The band edge of a layered potential

(a) A particle on the line has H = −d²/dx² + V (ħ²/2m = 1). V is periodic, and each period has layers of widths w = (1, 1/2, 1/2, 1/4) and heights h = (0, 2, 8, 4). Enclose the bottom E₀ of the spectrum.
(b) As in (a), with h = (0, 2, 8, 10).
(c) As in (a), with h = (0, 2, 8, 16).

Bounds are rounded outwards (lower ones down, upper ones up), the free gap is rounded down, and the rank-one test's sum is rounded up. Percentages come from the rounded numbers as printed.

(a) The bottom belongs to a periodic function, and H ≥ V + W′ − W² for any W. The mean of V is μ = (1 + 4 + 1)/(9/4) = 8/3, an upper bound. With W′ = μ − V, W passes the interfaces at 0, 8/3, 3, 1/3, 0 plus a constant, so centring it gives E₀ ≥ 8/3 − (3/2)² = 5/12 > 0.416.

On one period −d²/dx² ≥ Δ(1 − |1⟩⟨1|), with Δ ≤ 4π²/(Σw)², the free gap, and |1⟩ the normalized constant. By Cauchy–Schwarz, H ≥ E if E < Δ and Σw/(h + Δ − E) ≤ Σw/Δ. Here 64π²/81 > 15/2 = Δ, and E = 43/25 passes the rank-one test: 50/289 + 25/389 + 25/689 + 25/978 ≤ 0.29913 ≤ 3/10. So E₀ ≥ 43/25 = 1.72.

For an upper bound let g be periodic with mean zero and g″ = V − μ, so that ∫Vg = −∫g′². At depth t in each layer, the first-order correction is
  g = −5/144 + 29t/18 − 4t²/3: ∫g′² = 217/324, ∫g² = 38207/311040
  g = 35/144 − 19t/18 − t²/3: ∫g′² = 487/648, ∫g² = 10427/622080
  g = −53/144 − 25t/18 + 8t²/3: ∫g′² = 193/648, ∫g² = 76403/622080
  g = −19/48 + 23t/18 + 2t²/3: ∫g′² = 679/1296, ∫g² = 18743/1244160
In all ∫g′² = 323/144, ∫g² = 38359/138240 and ∫(V − μ)g² = 8719/25920. So 1 + (3/4)g gives E₀ ≤ 8/3 + (−1615/768 + 8719/46080)/(9/4 + 38359/245760) < 1.872.

So 1.720 ≤ E₀ ≤ 1.872, a gap of 19% of the depth below V's mean (0.806). Numerically (uncertified) E₀ ≈ 1.8607. On the same scale the lower bounds 0.416 and 1.720 miss it by 179% and 17%, and the upper bounds 2.667 and 1.872 by 100% and 1.4%.

(b) The mean of V is μ = (1 + 4 + 5/2)/(9/4) = 10/3, an upper bound. With W′ = μ − V, W passes the interfaces at 0, 10/3, 4, 5/3, 0 plus a constant, so centring it gives E₀ ≥ 10/3 − 2² = −2/3 > −0.667, no better than min V.

Here 64π²/81 > 15/2 = Δ, and E = 23/12 passes the rank-one test: 12/67 + 6/91 + 6/163 + 3/187 ≤ 0.2979 ≤ 3/10. So E₀ ≥ 23/12 > 1.916.

At depth t in each layer, the first-order correction is
  g = −11/48 + 41t/18 − 5t²/3: ∫g′² = 421/324, ∫g² = 10699/62208
  g = 55/144 − 19t/18 − 2t²/3: ∫g′² = 637/648, ∫g² = 13763/622080
  g = −5/16 − 31t/18 + 7t²/3: ∫g′² = 247/648, ∫g² = 96203/622080
  g = −85/144 + 11t/18 + 10t²/3: ∫g′² = 751/1296, ∫g² = 12979/248832
In all ∫g′² = 467/144, ∫g² = 55423/138240 and ∫(V − μ)g² = 2419/5184. So 1 + (3/4)g gives E₀ ≤ 10/3 + (−2335/768 + 2419/9216)/(9/4 + 55423/245760) < 2.212.

So 1.916 ≤ E₀ ≤ 2.212, a gap of 26% of the depth below V's mean (1.14). Numerically (uncertified) E₀ ≈ 2.1967. On the same scale the lower bounds −0.667 and 1.916 miss it by 251% and 25%, and the upper bounds 3.334 and 2.212 by 100% and 1.3%.

(c) The mean of V is μ = (1 + 4 + 4)/(9/4) = 4, an upper bound. With W′ = μ − V, W passes the interfaces at 0, 4, 5, 3, 0 plus a constant, so centring it gives E₀ ≥ 4 − (5/2)² = −9/4 = −2.25, no better than min V.

Here 64π²/81 > 15/2 = Δ, and E = 2 passes the rank-one test: 2/11 + 1/15 + 1/27 + 1/86 ≤ 0.2972 ≤ 3/10. So E₀ ≥ 2.

At depth t in each layer, the first-order correction is
  g = −61/144 + 53t/18 − 2t²: ∫g′² = 721/324, ∫g² = 75407/311040
  g = 25/48 − 19t/18 − t²: ∫g′² = 811/648, ∫g² = 25163/622080
  g = −37/144 − 37t/18 + 2t²: ∫g′² = 469/648, ∫g² = 121187/622080
  g = −113/144 − t/18 + 6t²: ∫g′² = 919/1296, ∫g² = 141863/1244160
In all ∫g′² = 707/144, ∫g² = 81799/138240 and ∫(V − μ)g² = 351/320. So 1 + (2/3)g gives E₀ ≤ 4 + (−707/162 + 39/80)/(9/4 + 81799/311040) < 2.46.

So 2.00 ≤ E₀ ≤ 2.46, a gap of 29% of the depth below V's mean (1.58). Numerically (uncertified) E₀ ≈ 2.422. On the same scale the lower bounds −2.25 and 2.00 miss it by 296% and 27%, and the upper bounds 4.00 and 2.46 by 100% and 2.4%.